Quantum Max Cut on a graph with 6 vertices and 9 edges, with weights

On 6 qubits, hᵢⱼ = (1 − SWAPᵢⱼ)/2 projects on a singlet. Bound the top eigenvalue λ of Σ w hᵢⱼ over the 9 edges:
w = 3 on 4–5, 4–6, 5–6
w = 2 on 1–2, 1–3, 2–3, 3–4, 3–5, 3–6

Bounds are rounded outwards (lower ones down, upper ones up). Percentages come from the printed bounds.

Any state's score bounds λ from below. A maximum cut, {1,2,5,6} | {3,4}, misses 1–2, 3–4, 5–6, and scores 14/2 as a product state. Singlets on the matching 1–2, 3–5, 4–6 leave 1/4 on the other edges, and score 7 + 14/4 = 10.5.

From above, a star of d edges has Σh ≤ (d+1)/2, so the positive parts of 2⟨h⟩ − 1 form a fractional matching. Its dual, yᵢ + yⱼ ≥ w with y = 3/2 on {4,5,6} and 1 on {1,2,3}, gives λ ≤ (21 + 7.5)/2 = 14.25.

Squares of Hermitian operators are nonnegative, and expand by h² = h and {hᵢⱼ, hᵢₖ} = (hᵢⱼ + hᵢₖ − hⱼₖ)/2.
  (3 − 2(h₃₄ + h₃₅ + h₃₆))² = 9 − 4(h₃₄ + h₃₅ + h₃₆) − 2(h₄₅ + h₄₆ + h₅₆), weight 3
  (3 − 2(h₁₂ + h₁₃ + h₂₃))² = 9 − 6(h₁₂ + h₁₃ + h₂₃), weight 2
  (3 − 2(h₄₅ + h₄₆ + h₅₆))² = 9 − 6(h₄₅ + h₄₆ + h₅₆), weight 2
The weighted sum is ≥ 0, with constant 3×9 + 2×9 + 2×9 = 63. Each coefficient of −h should reach 6w:
  1–2: 2×6 = 12
  1–3, 2–3: 2×6 = 12
  3–4, 3–5, 3–6: 3×4 = 12
  4–5, 4–6, 5–6: 3×2 + 2×6 = 18
So λ ≤ 63/6 = 10.5.

The matching state attains this, so λ = 10.5 exactly, and the stars are 36% off. At level k of a hierarchy, a semidefinite program finds the best sum of squares of degree-k polynomials in Paulis or swaps:
  Pauli level 1 (5 moments): λ ≤ 11.3751, 8.3% off
  swap level 1 (13 moments): λ ≤ 10.50001, <0.001% off

Total spin 3 scores 0. For each lower total spin S, the top eigenvalue, and its bound from swap level 1 with ⟨hS²⟩ = S(S+1)⟨h⟩ imposed:
  S = 2, irrep [5,1], dimension 6 − 1 = 5: 6; bound 6.001
  S = 1, irrep [4,2], dimension 15 − 6 = 9: 9.5; bound 9.507
  S = 0, irrep [3,3], dimension 20 − 15 = 5: 10.5; bound 10.501
Only S = 0 has a bound reaching λ.